Which excitation classes a density-matrix bound needs: HNOH⁺, (8e, 8o)

The model geometry is planar Cs, with these bond lengths in Å: N–O 1.21; N–H1 1.05; O–H2 1.00. Angles: H1–N–O 106°, H2–O–N 111°. Dihedral: H1–N–O–H2 180°. H is the Coulomb Hamiltonian of 8 electrons in the 8 natural orbitals of a ¹A′ CASSCF/cc-pVDZ solution, with 4 inner orbitals (4 a′) kept full. This finite model is defined by its integrals in double precision, and its lower bounds say nothing about the continuum.

Orbitals (Cs labels; main atomic weights):
1 (a′): mixed; N 2p 33%, O 2p 29%, H1 1s 15%
2 (a′): mixed; O 2p 39%, N 2p 27%, H2 1s 13%
3 (a′): σ(N–O); O 2p 51%, N 2p 38%
4 (a″): π(N–O); O 2p 69%, N 2p 30%
5 (a″): π*(N–O); N 2p 65%, O 2p 28%
6 (a′): σ*(N–O); N 2p 39%, O 2p 27%
7 (a′): σ*(N–H1, O–H2); H2 1s 37%, H1 1s 19%, O 2p 13%, non-valence 11%
8 (a′): σ*(N–H1, O–H2); H1 1s 40%, H2 1s 25%, non-valence 11%

The determinant Φ with occupations |22220000⟩ lies at −130.0555 hartree. E is H's lowest singlet eigenvalue, in millihartree (mEh) from there, and −E will be called the correlation energy. If operators are sorted by whether each index is filled or empty in Φ, which classes tighten the lower bound?

Energy bounds are rounded outwards (lower ones down, upper ones up). The gaps and percentages that follow come from the printed numbers.

⟨H⟩ is linear in the one- and two-electron density matrices (the moments), so its minimum under conditions that every state obeys is a lower bound, here certified in interval arithmetic. The minimizing moments are called the optimum. With annihilators a, occupations n = a†a and their total N, ⟨B†B⟩ ≥ 0 for any linear combination B of monomials aa (D), a†a† (Q) or a†a (G). For aaa (T1) or a†aa (T2), the three-electron terms cancel in ⟨B†B + BB†⟩ ≥ 0. The moments are spin-invariant, and obey the sum rules ⟨X(N − 8)⟩ = ⟨XS_z⟩ = 0 for X = 1 or a†a.

Full CI (924 ¹A′ functions) gives a state Ψ with the leading weights |22220000⟩ 0.932, |22202000⟩ 0.023, |22111100⟩ 0.011, |11220011⟩ 0.0053, |22020200⟩ 0.0034, |12211010⟩ 0.0025 and occupations 1.979, 1.977, 1.971, 1.933, 0.067, 0.029, 0.023, 0.021. Ψ proves E ≤ −150.974 and is numerically exact, so a lower bound's gap to that is its own slack. DQG gives E ≥ −162.57 in 0.5 s, a gap of 11.596 mEh, or 7.7% of the correlation energy.

Write o for an annihilator on the filled orbitals 1, 2, 3 and 4, and v for one on the empty 5, 6, 7 and 8. The column Φ has ⟨B†B⟩, or ⟨B†B + BB†⟩, in Φ for a monomial B on distinct spin orbitals. Moments are uncertified. Barring one class of monomials from the B of DQG gives:
class | monomials | Φ | E ≥ without it | factor on the gap
oo (D) | C(8,2) = 28 | 1 | −167.67 | ×1.44
ov (D) | 8×8 = 64 | 0 | −163.69 | ×1.10
vv (D) | C(8,2) = 28 | 0 | −167.78 | ×1.45
o†o† (Q) | C(8,2) = 28 | 0 | −167.42 | ×1.42
o†v† (Q) | 8×8 = 64 | 0 | −163.37 | ×1.07
v†v† (Q) | C(8,2) = 28 | 1 | −167.30 | ×1.41
o†o (G) | 8×8 = 64 | 0 | −299.1 | ×12.8
o†v (G) | 8×8 = 64 | 0 | −822 | ×57.9
v†o (G) | 8×8 = 64 | 1 | −803 | ×56.2
v†v (G) | 8×8 = 64 | 0 | −295.6 | ×12.5

Without vv, the optimum violates D, for example on orbitals 4 [π(N–O)], 5 [π*(N–O)] and 8 [σ*(N–H1, O–H2)]. Take B₁ = a₄↓a₄↑, B₂ = a₅↓a₅↑ and B₃ = a₈↓a₈↑.
rounded mean of | Ψ | optimum
B₁†B₁ = n₄↑n₄↓ | 0.958 | 0.957
B₂†B₂ = n₅↑n₅↓ | 0.025 | 0.027
B₃†B₃ = n₈↑n₈↓ | 0.005 | 0.004
B₁†B₂ = a†₄↑a†₄↓a₅↓a₅↑ | −0.151 | −0.166
B₁†B₃ = a†₄↑a†₄↓a₈↓a₈↑ | −0.002 | −0.012
B₂†B₃ = a†₅↑a†₅↓a₈↓a₈↑ | 0.001 | −0.013
For B = B₁ + 4B₂ + 3B₃, the last column gives ⟨B†B⟩ = 0.957 + 16×0.027 + 9×0.004 − 8×0.166 − 6×0.012 − 24×0.013 = −0.287, against 0.207 in Ψ.

Without o†o†, the optimum violates Q, for example on orbitals 2 [mixed], 4 [π(N–O)] and 5 [π*(N–O)]. Take B₁ = a†₅↑a†₅↓, B₂ = a†₄↑a†₄↓ and B₃ = a†₂↑a†₂↓.
rounded mean of | Ψ | optimum
B₁†B₁ = (1−n₅↑)(1−n₅↓) = 1 − n₅↑ − n₅↓ + n₅↑n₅↓ | 0.957 | 0.956
B₂†B₂ = (1−n₄↑)(1−n₄↓) = 1 − n₄↑ − n₄↓ + n₄↑n₄↓ | 0.025 | 0.030
B₃†B₃ = (1−n₂↑)(1−n₂↓) = 1 − n₂↑ − n₂↓ + n₂↑n₂↓ | 0.005 | 0.004
B₁†B₂ = a₅↓a₅↑a†₄↑a†₄↓ = a†₄↑a†₄↓a₅↓a₅↑ | −0.151 | −0.164
B₁†B₃ = a₅↓a₅↑a†₂↑a†₂↓ = a†₂↑a†₂↓a₅↓a₅↑ | −0.010 | −0.039
B₂†B₃ = a₄↓a₄↑a†₂↑a†₂↓ = a†₂↑a†₂↓a₄↓a₄↑ | 0.002 | −0.011
For B = B₁ + 4B₂ + 4B₃, the last column gives ⟨B†B⟩ = 0.956 + 16×0.030 + 16×0.004 − 8×0.164 − 8×0.039 − 32×0.011 = −0.476, against 0.213 in Ψ.

Without o†v, the optimum violates G, for example on orbitals 3 [σ(N–O)], 4 [π(N–O)], 5 [π*(N–O)] and 6 [σ*(N–O)]. Take B₁ = a†₅↑a₄↑, B₂ = a†₄↓a₅↓ and B₃ = a†₃↑a₆↑.
rounded mean of | Ψ | optimum
B₁†B₁ = n₄↑(1−n₅↑) = n₄↑ − n₄↑n₅↑ | 0.965 | 0.895
B₂†B₂ = (1−n₄↓)n₅↓ = n₅↓ − n₄↓n₅↓ | 0.032 | 0.103
B₃†B₃ = (1−n₃↑)n₆↑ = n₆↑ − n₃↑n₆↑ | 0.011 | 0.094
B₁†B₂ = a†₄↑a₅↑a†₄↓a₅↓ = a†₄↑a†₄↓a₅↓a₅↑ | −0.151 | −0.298
B₁†B₃ = a†₄↑a₅↑a†₃↑a₆↑ = −a†₃↑a†₄↑a₆↑a₅↑ | −0.042 | −0.267
B₂†B₃ = a†₅↓a₄↓a†₃↑a₆↑ = −a†₃↑a†₅↓a₆↑a₄↓ | 0.011 | 0.000
For B = B₁ + 2B₂ + 2B₃, the last column gives ⟨B†B⟩ = 0.895 + 4×0.103 + 4×0.094 − 4×0.298 − 4×0.267 + 8×0.000 = −0.577, against 0.453 in Ψ.

Now add one three-index class to DQG. An eigenvalue is the least value of a condition's mean square over B with coefficients of norm 1, here at the DQG optimum (– if above −10⁻⁵).
class | monomials | Φ | eigenvalue | E ≥ | gap closed
ooo (T1) | C(8,3) = 56 | 1 | – | −162.57 | 0%
oov (T1) | C(8,2)×8 = 224 | 0 | −0.0053 | −157.74 | 42%
ovv (T1) | 8×C(8,2) = 224 | 0 | −0.0044 | −158.71 | 33%
vvv (T1) | C(8,3) = 56 | 1 | – | −162.57 | 0%
o†oo (T2) | 8×C(8,2) = 224 | 0 | −0.00087 | −162.56 | 0.1%
o†ov (T2) | 8×8×8 = 512 | 0 | −0.0034 | −158.92 | 31%
o†vv (T2) | 8×C(8,2) = 224 | 1 | – | −162.57 | 0%
v†oo (T2) | 8×C(8,2) = 224 | 1 | – | −162.57 | 0%
v†ov (T2) | 8×8×8 = 512 | 0 | −0.0037 | −158.29 | 37%
v†vv (T2) | 8×C(8,2) = 224 | 0 | −0.00009 | −162.57 | 0%

Within oov, the DQG optimum violates T1, for example on orbitals 1, 2 [mixed], 3 [σ(N–O)], 6 [σ*(N–O)] and 7 [σ*(N–H1, O–H2)]. Take B₁ = a₇↑a₃↑a₂↑ and B₂ = a₆↑a₃↑a₁↑ (braces are anticommutators).
rounded mean of | Ψ | DQG
{B₁†, B₁} = n₂↑n₃↑n₇↑ + (1−n₂↑)(1−n₃↑)(1−n₇↑) = 1 − n₂↑ − n₃↑ − n₇↑ + n₂↑n₃↑ + n₂↑n₇↑ + n₃↑n₇↑ | 0.0052 | 0.0050
{B₂†, B₂} = n₁↑n₃↑n₆↑ + (1−n₁↑)(1−n₃↑)(1−n₆↑) | 0.0029 | 0.0015
{B₁†, B₂} = [n₃↑ + (1−n₃↑)]a†₂↑a†₇↑a₆↑a₁↑ = a†₂↑a†₇↑a₆↑a₁↑ | 0.0028 | 0.0035
In the last column the cross term's size exceeds the Cauchy–Schwarz limit √(0.0050×0.0015) = 0.0027. For B = B₁ − 2B₂, ⟨B†B + BB†⟩ = 0.0050 + 4×0.0015 − 4×0.0035 = −0.0030, against 0.0056 in Ψ. Alone, this 2×2 block gives E ≥ −162.55, closing 0.2% of the gap.

Two classes in the same B also bring their cross terms. The best six of the 21 pairs within T1 or T2:
pair | their separate shares | E ≥ | gap closed
o†oo with v†ov | 0.1% and 37% | −155.64 | 60%
o†ov with v†vv | 31% and 0% | −155.73 | 59%
oov with ovv | 42% and 33% | −156.07 | 56%
o†ov with v†ov | 31% and 37% | −156.47 | 53%
oov with vvv | 42% and 0% | −156.90 | 49%
o†vv with v†ov | 0% and 37% | −157.07 | 47%

Across o†oo and v†ov, the DQG optimum violates T2, for example on orbitals 3 [σ(N–O)], 4 [π(N–O)], 6 [σ*(N–O)] and 8 [σ*(N–H1, O–H2)]. Take B₁ = a†₆↓a₈↑a₃↑, B₂ = a†₄↓a₄↑a₃↑ and B₃ = a†₆↓a₆↑a₃↑.
rounded mean of | Ψ | DQG
{B₁†, B₁} = n₃↑(1−n₆↓)n₈↑ + (1−n₃↑)n₆↓(1−n₈↑) = n₆↓ − n₃↑n₆↓ + n₃↑n₈↑ − n₆↓n₈↑ | 0.0124 | 0.0106
{B₂†, B₂} = n₃↑n₄↑(1−n₄↓) + (1−n₃↑)(1−n₄↑)n₄↓ | 0.0068 | 0.0061
{B₃†, B₃} = n₃↑n₆↑(1−n₆↓) + (1−n₃↑)(1−n₆↑)n₆↓ | 0.0026 | 0.0005
{B₁†, B₂} = [n₃↑ + (1−n₃↑)]a†₄↓a†₈↑a₆↓a₄↑ = a†₄↓a†₈↑a₆↓a₄↑ | 0.0002 | 0.0006
{B₁†, B₃} = [n₃↑(1−n₆↓) − (1−n₃↑)n₆↓]a†₈↑a₆↑ = (n₃↑ − n₆↓)a†₈↑a₆↑ | −0.0037 | −0.0028
{B₂†, B₃} = [n₃↑ + (1−n₃↑)]a†₄↑a†₆↓a₆↑a₄↓ = a†₄↑a†₆↓a₆↑a₄↓ | 0.0016 | 0.0019
For B = B₁ − B₂ + 3B₃, the last column gives ⟨B†B + BB†⟩ = 0.0106 + 0.0061 + 9×0.0005 − 2×0.0006 − 6×0.0028 − 6×0.0019 = −0.0082, against 0.0104 in Ψ. Alone, this 3×3 block gives E ≥ −162.51, closing 0.5% of the gap.

Across o†ov and v†vv, the DQG optimum violates T2, for example on orbitals 3 [σ(N–O)], 4 [π(N–O)], 5 [π*(N–O)] and 6 [σ*(N–O)]. Take B₁ = a†₆↓a₅↓a₅↑ and B₂ = a†₃↑a₅↑a₄↑.
rounded mean of | Ψ | DQG
{B₁†, B₁} = n₅↑n₅↓(1−n₆↓) + (1−n₅↑)(1−n₅↓)n₆↓ = n₆↓ + n₅↑n₅↓ − n₅↑n₆↓ − n₅↓n₆↓ | 0.0313 | 0.0368
{B₂†, B₂} = (1−n₃↑)n₄↑n₅↑ + n₃↑(1−n₄↑)(1−n₅↑) | 0.0015 | 0.0001
{B₁†, B₂} = −[n₅↑ + (1−n₅↑)]a†₃↑a†₅↓a₆↓a₄↑ = −a†₃↑a†₅↓a₆↓a₄↑ | 0.0039 | 0.0043
In the last column the cross term's size exceeds the Cauchy–Schwarz limit √(0.0368×0.0001) = 0.0019. For B = B₁ − 6B₂, ⟨B†B + BB†⟩ = 0.0368 + 36×0.0001 − 12×0.0043 = −0.0112, against 0.0385 in Ψ. Alone, this 2×2 block gains next to nothing.

From the best pair, classes are added according to the eigenvalue that they expose at the last optimum.
added | eigenvalue | spin-adapted operators | E ≥ | gap over −E | DQG gap closed | seconds
o†oo, v†ov | −0.0067 | 280 | −155.64 | 3.1% | 60% | 0.9
o†ov | −0.0016 | 472 | −154.86 | 2.6% | 66% | 2.2
o†vv | −0.0013 | 560 | −152.875 | 1.3% | 84% | 3.0
v†oo | −0.00057 | 648 | −152.363 | 0.92% | 88% | 4.3
v†vv | −0.00026 | 736 | −151.573 | 0.40% | 95% | 6.0
ooo, oov, ovv, vvv | not calculated | 960 | −151.570 | 0.39% | 95% | 7.0

With 29% of the operators, o†oo and v†ov bring 63% of what all of T1 and T2 bring.